Limits on short-range order in an alloy on the Shastry–Sutherland lattice

The infinite Shastry–Sutherland lattice has sites (1,−2), (−2,−1), (2,1), (−1,2), repeated with periods (6,0) and (0,6), with metric R² = x² + y². A fraction θ of the sites hold solute atoms (n = 1), and the rest host atoms (n = 0). Each symmetry class of pairs has a mean P = ⟨nᵢnⱼ⟩ and a Warren–Cowley parameter α = (P − θ²)/(θ − θ²).

class | R² | example | pairs per site
1 | 8 | (4,−1) to (2,1) | 1/2
2 | 10 | (2,1) to (−1,2) | 2
3 | 20 | (−2,−1) to (2,1) | 1
7 | 58 | (−5,−2) to (2,1) | 2

Bound α₇ from both sides, over all arrangements with (θ, α₁, α₂, α₃) = (1/6, −0.15, −0.2, 0), (1/2, −1, 0, −0.2), (1/2, 0.7, −0.2, −0.1), (1/2, 0, 0.35, −0.3) or (1/2, −0.7, −0.05, 0.15).

An inequality that holds in every state of a small cluster can be averaged over all the cluster's symmetry images. That makes it a linear constraint on the moments (θ, P₁, P₂, P₃, P₇) in any configuration, periodic or not. Below, a, b, c, … are the values on a cluster's sites, in order, and brackets give the classes of their pairs. Coexisting domains of periodic structures attain any weighted mean of their moments.

For (1/6, −0.15, −0.2, 0), P = (1 + 5α)/36.
Trivially P₁ ≥ 0, so α₁ ≥ −1/5. Let I be the pure host, with moments (0, 0, 0, 0, 0). Let II be solute atoms only at (5,−10), (11,−10), (−5,−8), (2,−5), (8,−5), (−5,−2), (1,−2), (−8,−1), (2,1), (8,1), (5,2), (11,2), (−5,4), (−8,5), (−2,5), (8,7), (−1,8), (5,8), (11,8), (−8,11), (−2,11), (4,11), with periods (24,0), (0,24) (64-site cell), with moments (11/32, 0, 7/64, 0, 29/128). The mixture (17/33) I + (16/33) II attains it.
On the pair a (4,−1), b (2,1) [in class 1], L₁ = ⟨b(1−a)⟩ = θ − P₁ ≥ 0.
P₁ = θ − L₁ ≤ 1/6, so α₁ ≤ 1. Let III be the pure solute, with moments (1, 1, 1, 1, 1). The mixture (5/6) I + (1/6) III attains it.

Now fix α₁ = −0.15, so that P₁ = 1/144.
Trivially P₂ ≥ 0, so α₂ ≥ −1/5. Let IV be solute atoms only where x − y ≡ 2 mod 3 (4-site cell), with moments (1/4, 0, 0, 0, 0). Let V be solute atoms only where x ≡ 1 mod 2 (4-site cell), with moments (1/2, 1/2, 0, 1/2, 0). The mixture (25/72) I + (23/36) IV + (1/72) V attains it.
On the triangle a (2,1), b (−1,2), c (1,4) [bc in class 1; ab, ac in 2], the integer N = b+c−a has ⟨N⟩ = θ and ⟨N²⟩ = 3θ + 2P₁ − 4P₂, so N(N−1) ≥ 0 gives L₂ = θ + P₁ − 2P₂ ≥ 0.
P₂ = (θ + P₁ − L₂)/2 ≤ 25/288, so α₂ ≤ 17/40. Let VI be solute atoms only where x ≡ 1 mod 3 (4-site cell), with moments (1/2, 0, 1/4, 0, 1/4). The mixture (97/144) I + (23/72) VI + (1/144) III attains it.

Now fix α₂ = −0.2, so that P₁ = 1/144 and P₂ = 0.
Trivially P₃ ≥ 0, so α₃ ≥ −1/5. Let VII be solute atoms only where x + y ≡ 1, 5 mod 12 (8-site cell), with moments (1/4, 1/4, 0, 0, 0). The mixture (1/3) I + (23/36) IV + (1/36) VII attains it.
On (−2,−1), (2,1) [in class 3], L₃ = ⟨b(1−a)⟩ = θ − P₃ ≥ 0.
P₃ = θ − L₃ ≤ 1/6, so α₃ ≤ 1. Let VIII be solute atoms only where x + y ≡ 1, 11 mod 12 (8-site cell), with moments (1/4, 0, 0, 1/4, 0). The mixture (25/72) I + (23/36) VIII + (1/72) V attains it.

Now fix α₃ = 0, so that P₁ = 1/144, P₂ = 0 and P₃ = 1/36.
Trivially P₇ ≥ 0, so α₇ ≥ −1/5. Let IX be solute atoms only where y ≡ 1, 5 mod 9 (12-site cell), with moments (1/3, 0, 0, 1/6, 0). The mixture (7/18) I + (5/12) IV + (1/36) VII + (1/6) IX attains it.
On a (1,−2), b (2,1), c (5,2), d (−2,5) [ab, bc in 2; ac, bd in a further class 4, with R² = 32; ad, cd in 7], N = a+b+c−d has ⟨N⟩ = 2θ and ⟨N²⟩ = 4θ + 4P₂ − 4P₇, so N(N−1) ≥ 0 gives L₄ = θ + 2P₂ − 2P₇ ≥ 0.
P₇ = (θ + 2P₂ − L₄)/2 ≤ 1/12, so α₇ ≤ 2/5. Let X be solute atoms only where y ≡ 4, 11 mod 12 (8-site cell), with moments (1/4, 0, 0, 0, 1/8). Let XI be solute atoms only at (5,−4), (−2,−1), (2,1), (7,4), with periods (12,0), (0,12) (16-site cell), with moments (1/4, 0, 0, 1/8, 1/8). Let XII be solute atoms only where x − y ≡ 0, 1, 8 mod 9 (12-site cell), with moments (1/3, 1/6, 0, 1/6, 1/6). The mixture (25/72) I + (4/9) X + (1/6) XI + (1/24) XII attains it. These bounds on α₇ span 50% of a lone pair's range, −1/5 to 1.

For (1/2, −1, 0, −0.2), P = (1 + α)/4, so P₁ = 0, P₂ = 1/4 and P₃ = 1/5.
On a (1,−2), b (−1,2), c (1,4), d (8,1) [bc in 1; ab in 3; cd, da in 7], one of a = b, b ≠ c, c ≠ d, d ≠ a must fail. Their failure rates obey (2θ − 2P₃) + (1 − 2θ + 2P₁) + 2(1 − 2θ + 2P₇) ≥ 1, or L₅ = 1 − 2θ + P₁ − P₃ + 2P₇ ≥ 0.
P₇ = (2θ + P₃ + L₅ − 1 − P₁)/2 ≥ 1/10, so α₇ ≥ −3/5. Let XIII be solute atoms only where y ≡ 1, 2, 7 mod 9 (12-site cell), with moments (1/2, 0, 1/4, 1/6, 1/12). Let XIV be solute atoms only where 3x + y ≡ 1, 11 mod 12 (8-site cell), with moments (1/2, 0, 1/4, 1/2, 1/4). The mixture (9/10) XIII + (1/10) XIV attains it.
On a (−1,2), b (1,−2), c (8,1), d (1,4) [da in 1; ab in 3; bc, cd in 7], one of a = b, b = c, c = d, d ≠ a must fail. Their failure rates obey (2θ − 2P₃) + 2(2θ − 2P₇) + (1 − 2θ + 2P₁) ≥ 1, or L₆ = 2θ + P₁ − P₃ − 2P₇ ≥ 0.
P₇ = (2θ + P₁ − P₃ − L₆)/2 ≤ 2/5, so α₇ ≤ 3/5. Let XV be solute atoms only where y ≡ 1, 4, 5, 8, 11, 16 mod 18 (12-site cell), with moments (1/2, 0, 1/4, 1/6, 5/12). The mixture (9/10) XV + (1/10) XIV attains it. These bounds on α₇ span 60% of a lone pair's range, −1 to 1.

For (1/2, 0.7, −0.2, −0.1), P = (1 + α)/4, so P₁ = 17/40, P₂ = 1/5 and P₃ = 9/40.
On a (1,4), b (−1,2), c (1,−2), d (8,1) [ab in 1; bc in 3; cd, da in 7], one of a = b, b ≠ c, c ≠ d, d ≠ a must fail. Their failure rates obey (2θ − 2P₁) + (1 − 2θ + 2P₃) + 2(1 − 2θ + 2P₇) ≥ 1, or L₇ = 1 − 2θ − P₁ + P₃ + 2P₇ ≥ 0.
P₇ = (2θ + P₁ + L₇ − 1 − P₃)/2 ≥ 1/10, so α₇ ≥ −3/5. Let XVI be solute atoms only where x − y ≡ 1, 3, 5, 11, 19 mod 24 (16-site cell), with moments (3/8, 1/4, 1/8, 0, 0). Let XVII be solute atoms only where x + y ≡ 1 mod 4 (8-site cell), with moments (1/2, 1/2, 1/4, 0, 1/4). Let XVIII be solute atoms only where x − y ≡ 1, 3, 5, 7, 9, 11 mod 24 (16-site cell), with moments (1/2, 1/2, 3/8, 1/4, 1/8). Let XIX be host atoms only where x − y ≡ 1, 3, 5, 11, 19 mod 24 (16-site cell), with moments (5/8, 1/2, 3/8, 1/4, 1/4). The mixture (3/10) XVI + (1/4) V + (1/20) XVII + (1/10) XVIII + (3/10) XIX attains it.
On a (−1,2), b (1,4), c (8,1), d (1,−2) [ab in 1; da in 3; bc, cd in 7], one of a = b, b = c, c = d, d ≠ a must fail. Their failure rates obey (2θ − 2P₁) + 2(2θ − 2P₇) + (1 − 2θ + 2P₃) ≥ 1, or L₈ = 2θ − P₁ + P₃ − 2P₇ ≥ 0.
P₇ = (2θ − P₁ + P₃ − L₈)/2 ≤ 2/5, so α₇ ≤ 3/5. Let XX be solute atoms only where x − y ≡ 0, 1 mod 5 (20-site cell), with moments (2/5, 3/10, 1/10, 1/10, 3/10). Let XXI be solute atoms only where x − y ≡ 1, 5, 7, 11, 15, 21 mod 24 (16-site cell), with moments (1/2, 1/2, 1/8, 1/4, 3/8). Let XXII be host atoms only where x − y ≡ 0, 1 mod 5 (20-site cell), with moments (3/5, 1/2, 3/10, 3/10, 1/2). The mixture (1/2) XX + (1/5) XXI + (1/4) XXII + (1/20) III attains it. These bounds on α₇ span 60% of a lone pair's range, −1 to 1.

For (1/2, 0, 0.35, −0.3), P = (1 + α)/4, so P₁ = 1/4, P₂ = 27/80 and P₃ = 7/40.
On a (1,−2), b (−2,−1), c (2,1), d (−1,2), e (5,2), f (1,4), g (−2,5), add these lines, whose means follow the arrows:
  c + d − (f + g) − 2e → −2θ
  df → P₁
  ce − cf − 2(ab + ac + bd + cd) → −8P₂
  2(ad + bc) + ef → 5P₃
  2be + ag + eg → 4P₇
  af − de → 0, in a further class 6, with R² = 36
Over 2⁷ states the least sum is −2, so L₉ = 2 − 2θ + P₁ − 8P₂ + 5P₃ + 4P₇ ≥ 0.
P₇ = (2θ + 8P₂ + L₉ − 2 − P₁ − 5P₃)/4 ≥ 23/160, so α₇ ≥ −17/40. Let XXIII be solute atoms only where y ≡ 1, 2, 10, 11 mod 12 (8-site cell), with moments (1/2, 1/4, 3/8, 1/4, 1/8). Let XXIV be solute atoms only where 2x + 3y ≡ 1, 2, 4, 5, 8, 11, 13, 14, 20, 23, 31, 34, 40, 41, 43, 46 mod 48 (32-site cell), with moments (1/2, 5/16, 9/32, 1/16, 5/32). The mixture (3/40) VI + (5/8) XXIII + (3/10) XXIV attains it.
On (−2,−1), (2,1), (5,2) [bc in 2; ab in 3; ac in 7], (a+b−c)(a+b−c−1) ≥ 0 gives L₁₀ = θ − P₂ + P₃ − P₇ ≥ 0.
P₇ = θ − P₂ + P₃ − L₁₀ ≤ 27/80, so α₇ ≤ 7/20. The mixture (7/40) I + (1/2) VI + (3/20) XVII + (7/40) III attains it. These bounds on α₇ span 39% of a lone pair's range, −1 to 1.

For (1/2, −0.7, −0.05, 0.15), P = (1 + α)/4, so P₁ = 3/40, P₂ = 19/80 and P₃ = 23/80.
On a (2,−5), b (−5,−2), c (1,−2), d (−2,−1), e (4,−1), f (2,1), g (8,1), k (−1,2), l (5,2), m (1,4), o (−2,5), p (4,5), r (5,8), add:
  2e + c + l − (a + g) − 2(b + f + k + m + r) → −8θ
  4km + 2ef → 6P₁
  4(fk + fm) + 2(cd + lp) − 2(ac + ce + cf + dk + el + fl + gl + ko + mo + mp) → −8P₂
  −2(df + fp) − 3(ck + lm) → −10P₃
  2(ak + al + cg + co + cp + dl + gm + lo) + ab + bf + fr + gr → 20P₇
  bk + mr − 2fo → 0, in class 4
  2(ek + em) − 2(dm + kp) → 0, in a further class 5, with R² = 34
  2(do + op) + af + fg − (cm + kl) − 2(de + ep) → 0, in class 6
  2dp − 2ag → 0, in a further class 9, with R² = 72
  bm + kr − 2eo → 0, in a further class 9′, with R² = 72
Over 2¹³ states the least sum is −6, so L₁₁ = 3 − 4θ + 3P₁ − 4P₂ − 5P₃ + 10P₇ ≥ 0.
P₇ = (4θ + 4P₂ + 5P₃ + L₁₁ − 3 − 3P₁)/10 ≥ 93/800, so α₇ ≥ −107/200. The mixture (9/16) XIII + (19/80) XIV + (1/10) XXIII + (1/10) V only reaches −21/40.
On the sites of L₁₁, add:
  4f + 3(c + l) + 2(a + e + g) → 16θ
  4km + 2ef → 6P₁
  2(ac + ce + cf + dk + el + fl + gl + ko + mo + mp) − 2(cd + lp) − 4(fk + fm) → 8P₂
  −2(df + fp) − 3(ck + lm) → −10P₃
  −(ab + bf + fr + gr) − 2(ak + al + cg + co + cp + dl + gm + lo) → −20P₇
  bk + mr − 2fo → 0, in class 4
  2(dm + kp) − 2(ek + em) → 0, in class 5
  2(do + op) + af + fg − (cm + kl) − 2(de + ep) → 0, in class 6
  2dp − 2ag → 0, in class 9
  bm + kr − 2eo → 0, in class 9′
Over 2¹³ states the least sum is 0, so L₁₂ = 8θ + 3P₁ + 4P₂ − 5P₃ − 10P₇ ≥ 0.
P₇ = (8θ + 3P₁ + 4P₂ − 5P₃ − L₁₂)/10 ≤ 299/800, so α₇ ≤ 99/200. Let XXV be solute atoms only where y ≡ 1, 5, 8, 10 mod 12 (8-site cell), with moments (1/2, 1/4, 1/8, 1/4, 3/8). The mixture (1/40) I + (39/80) XV + (21/80) XIV + (1/5) XXV + (1/40) III only reaches 19/40. These bounds on α₇ span 52% of a lone pair's range, −1 to 1.

The searches whose results were kept took 1 s.